Weighted cluster bounds for the spinless model with two repulsions on the Shastry–Sutherland lattice at n = 1/2

Spinless fermions move on an infinite two-dimensional lattice with sites A, B, C and D in each cell. Each cell's bonds, with the far end's cell offset in brackets, are of four types:
  α (sides): A–B, A–C, B–D, C–D, B–A(1,0), D–C(1,0), C–A(0,1), D–B(0,1), with t = 1, V = 4
  β (dimers): A–D, B–C(1,−1), with t = 1, V = 4
  γ (farther pairs): B–C, D–A(1,1), with t = 0, V = 1
  δ (farther pairs): B–C(1,0), D–A(1,0), C–B(0,1), D–A(0,1), with t = 0, V = 1
Each site has eight bonds.

  H = Σ_bonds [−t T_ij + V q_i q_j],

with T_ij = c†_i c_j + h.c. and q_i = n_i − ½. There are n = 1/2 fermions per site, or 2 per cell, and e is the ground-state energy per site. How well do clusters of 2 to 14 sites bound e from below?

Bounds are rounded outwards (lower ones down, upper ones up), and a tiny safety margin can shift even round values. Unless stated otherwise, gaps and percentages come from the printed numbers.

Single bonds. First write H as a sum of two-site operators h.
  α, 8 per cell: h = −T_12 + 4 q_1 q_2. With N = 0 to 2 fermions the lowest levels are 1, −2 and 1.
  β, 2 per cell: the same h as α.
  γ, 2 per cell: h = q_1 q_2. The levels are 0.25, −0.25 and 0.25.
  δ, 4 per cell: the same h as γ.
The minima add, so e ≥ [8 × (−2) + 2 × (−2) + 2 × (−0.25) + 4 × (−0.25)]/4 = −5.3750.

Upper bounds come from trial states. Uncorrelated sites, filled at random, have energy 0. A Hartree–Fock state (densities that differ by up to 0.78 on equivalent sites) gives e ≤ −1.4663. Separate strips holding 13/16 of the bonds, in matrix-product states of bond dimension 50, give e ≤ −1.4219. A gap is the distance from a lower bound to −1.4663, relative to the energy 1.4663 gained over the uncorrelated sites.

Anderson's clusters. Averaging a ground state over the lattice's symmetries keeps its energy and gives equivalent terms equal means. All sites are equivalent. So if a cluster operator h has the same total coefficient, for each type of term, as one cell of H − μ Σ q_i, then 4e = ⟨h⟩, which is at least the lowest level λ of h over all sectors of particle number. Each bound has its own best μ, and a cluster's means refer to a mixture of the lowest states of h with the right density. Several clusters (I, II, …) may share h, and then their λ add. In equal sharing, each of them counts once for every symmetric copy that it has per cell. The table gives the lower bound on e when each total is shared equally, and when the shares are optimized. Sites are named by position, so B10 is site B of cell (1,0).
row | sites | shape | bonds | largest sector | equal weights | optimized | gap | seconds
(a) | A00 B00 D00; B00 C00 B01 | triangle; path | 2α 1β; 1γ 1δ | 3 | −3.0612 | −2.8751 | 96% | <0.1
(b) | A00 B00 C00 D00; B00 D00 A10 C10 | complete graph; complete graph | 4α 1β 1γ; 4α 2δ | 6 | −2.4341 | −2.1022 | 43% | <0.1
(c) | A00 B00 C00 D00 A01 | five triangles | 5α 1β 1γ 1δ | 10 | −2.1774 | −1.9598 | 34% | <0.1
(d) | A00 B00 C00 D00 B01 C10 | seven triangles | 6α 2β 1γ 2δ | 20 | −2.1637 | −1.7961 | 22% | 0.1
(e) | A00 B00 C00 D00 A01 B01 | eight triangles | 7α 1β 1γ 2δ | 20 | −2.1729 | −1.8625 | 27% | 0.1
(f) | A00 B00 C00 D00 B01 C10 A11 | ten triangles | 8α 2β 2γ 2δ | 35 | −1.9110 | −1.7407 | 19% | 0.2
(g) | A00 B00 C00 D00 A01 B01 C10 | ten triangles | 8α 2β 1γ 3δ | 35 | −2.0194 | −1.7619 | 20% | 0.3
(h) | A00 B00 C00 D00 A01 B01 A10 C10 | 13 triangles | 10α 2β 1γ 4δ | 70 | −2.1048 | −1.7328 | 18% | 0.3
(i) | A00 B00 C00 D00 A01 B01 A10 C10 A11 | 16 triangles | 12α 2β 2γ 4δ | 126 | −1.9443 | −1.6823 | 15% | 0.4
(j) | A00 B00 C00 D00 A01 B01 D01 A10 C10 A11 | 18 triangles | 13α 3β 2γ 5δ | 252 | −1.9314 | −1.6645 | 14% | 1
(k) | D00 A01 B01 C01 D01 B02 C10 A11 B11 C11 D11 A12 | 24 triangles | 16α 4β 4γ 6δ | 924 | −1.8031 | −1.6239 | 11% | 1
(l) | A00 B00 C00 D00 A01 B01 C01 D01 A10 C10 A11 C11 | 24 triangles | 17α 3β 3γ 6δ | 924 | −1.8839 | −1.6435 | 12% | 6
(m) | A00 B00 C00 D00 A01 B01 D01 A10 C10 D10 A11 B11 C11 D11 | 30 triangles | 20α 5β 3γ 8δ | 3432 | −1.8325 | −1.6082 | 9.7% | 4
With equal weights (h), (i), (j) and (m) each lose to some smaller cluster. Optimized, (d) with 6 sites beats every equal-weight row.

Number the sites as listed, from 1. Row (a) has bonds α 12 23, β 13 in I and γ 12, δ 23 in II. Its optimized weights, at μ = 2.71, round to
  h on I = −8(T_12 + T_23)/2 − 2 T_13 + 32(q_1 q_2 + q_2 q_3)/2 + 8 q_1 q_3 − 4(q_1 + q_3)/2 − 4 q_2.
  h on II = 2 q_1 q_2 + 4 q_2 q_3 − 0.71 q_1 − 1.42 q_2 − 0.71 q_3.
With 0, 1, 2, … fermions the lowest levels are about 14.00, −10.000, −10.000, 6.00 on I; 2.92, −1.500, −1.500, 0.08 on II. The proved minima give e ≥ [−10.0001 − 1.5001]/4 ≥ −2.8751.

Row (c) has bonds α 12 13 24 34 35, β 14, γ 23, δ 45. Its optimized weights, at μ = 1.44, round to
  h = −1.6 T_12 − 1.9 T_13 − 1.69 T_24 − 1.69 T_34 − 1.12 T_35 − 2 T_14 + 2.98 q_1 q_2 + 9.28 q_1 q_3 + 3.05 q_2 q_4 + 12.83 q_3 q_4 + 3.86 q_3 q_5 + 8 q_1 q_4 + 2 q_2 q_3 + 4 q_4 q_5 − 2.24 q_1 − 0.78 q_2 − 0.7 q_3 − 2.14 q_4 + 0.1 q_5.
The levels are about 14.38, −4.35, −7.843, −7.842, −6.00, 8.62. The proved minimum gives e ≥ −7.8426/4 ≥ −1.9607. A separate certificate, not shown, has less rounded coefficients, and its own minimum over all particle numbers gives −1.9598.

Row (d) has bonds α 12 13 24 34 45 46, β 14 56, γ 23, δ 26 35. Its optimized weights, at μ = 1.09, round to
  h = −1.25(T_12 + T_13)/2 − 3.14(T_24 + T_34)/2 − 3.61(T_45 + T_46)/2 − 1.45 T_14 − 0.55 T_56 + 5.48(q_1 q_2 + q_1 q_3)/2 + 17.17(q_2 q_4 + q_3 q_4)/2 + 9.35(q_4 q_5 + q_4 q_6)/2 + 6.97 q_1 q_4 + 1.03 q_5 q_6 + 2 q_2 q_3 + 4(q_2 q_6 + q_3 q_5)/2 − 1.1 q_1 − 0.19(q_2 + q_3)/2 − 1.73 q_4 − 1.34(q_5 + q_6)/2.
The levels are about 13.68, −5.88, −7.184, −7.187, −7.187, −6.88, 9.32. The proved minimum gives e ≥ −7.1873/4 ≥ −1.7969. A separate certificate with less rounded coefficients gives −1.7961.

Row (h) has bonds α 12 13 24 27 34 35 46 48 56 78, β 14 68, γ 23, δ 28 36 45 47. In its certificate, at μ = 0.63, h is the sum over rows of the coefficient times the average of the operators.
operators | equal share | mean at equal shares (uncertified) | optimized coefficient, rounded
T_ij on α bonds, total −8:
  T_12, T_13 | 1/5 | 0.36 | −0.66
  T_24, T_34 | 1/5 | 0.14 | −3.07
  T_27, T_35 | 1/5 | 0.75 | −0.8
  T_46, T_48 | 1/5 | 0.30 | −2.67
  T_56, T_78 | 1/5 | 0.28 | −0.8
T_ij on β bonds, total −2:
  T_14 | 1/2 | 0.77 | −1.46
  T_68 | 1/2 | 0.71 | −0.54
q_i q_j on α bonds, total 32:
  q_1 q_2, q_1 q_3 | 1/5 | −0.06 | 5.46
  q_2 q_4, q_3 q_4 | 1/5 | −0.01 | 12.11
  q_2 q_7, q_3 q_5 | 1/5 | −0.20 | 0.84
  q_4 q_6, q_4 q_8 | 1/5 | −0.03 | 12.27
  q_5 q_6, q_7 q_8 | 1/5 | −0.12 | 1.32
q_i q_j on β bonds, total 8:
  q_1 q_4 | 1/2 | −0.16 | 5.36
  q_6 q_8 | 1/2 | −0.18 | 2.64
q_i q_j on δ bonds, total 4:
  q_2 q_8, q_3 q_6 | 1/2 | 0.09 | 1.34
  q_4 q_5, q_4 q_7 | 1/2 | −0.01 | 2.66
q_i, total −2.52:
  q_1 | 1/8 | −0.03 | −0.67
  q_2, q_3 | 1/4 | −0.03 | −0.16
  q_4 | 1/8 | −0.01 | −1.11
  q_5, q_7 | 1/4 | 0.09 | 0.11
  q_6, q_8 | 1/4 | −0.04 | −0.69
The terms that leave no choice add 2 q_2 q_3.
The levels are about 12.76, −5.43, −6.52, −6.930, −6.931, −6.932, −6.46, −5.78, 10.24. The proved minimum gives e ≥ −6.9318/4 ≥ −1.7330. A separate certificate with less rounded coefficients gives −1.7328. Equal weights let ⟨T_27⟩ exceed ⟨T_24⟩ by 0.61, and the optimum brings both to about 0.39.

Reweighting (h) gains 0.3720, or 58% of its gap at equal weights. By the unrounded bounds of separate runs, reweighting only q_i q_j gives 77% of that gain, only T_ij gives 27% and only q_i gives 8%. Reweighting all but q_i q_j gives 38%, all but T_ij gives 79% and all but q_i gives 96%.

The gap 0.2665 of (h) splits among the terms of H by the difference of their uncertified means:
term | coefficient per site | mean in the bound | in the best trial state | part of the gap
T_ij on α bonds | −2 | 0.3852 | 0.2851 | 0.2002
T_ij on β bonds | −0.5 | 0.4331 | 0.0703 | 0.1814
q_i q_j on α bonds | 8 | −0.0886 | −0.1730 | −0.6752
q_i q_j on β bonds | 2 | −0.0365 | 0.1491 | 0.3712
q_i q_j on γ bonds | 0.5 | 0.0096 | 0.1497 | 0.0701
q_i q_j on δ bonds | 1 | 0.0314 | 0.1503 | 0.1189
These approximate parts add up to 0.2666.

Result: −1.6082 ≤ e ≤ −1.4663, a gap of 9.7%. The lower bound comes from row (m), by a separate certificate that is not shown.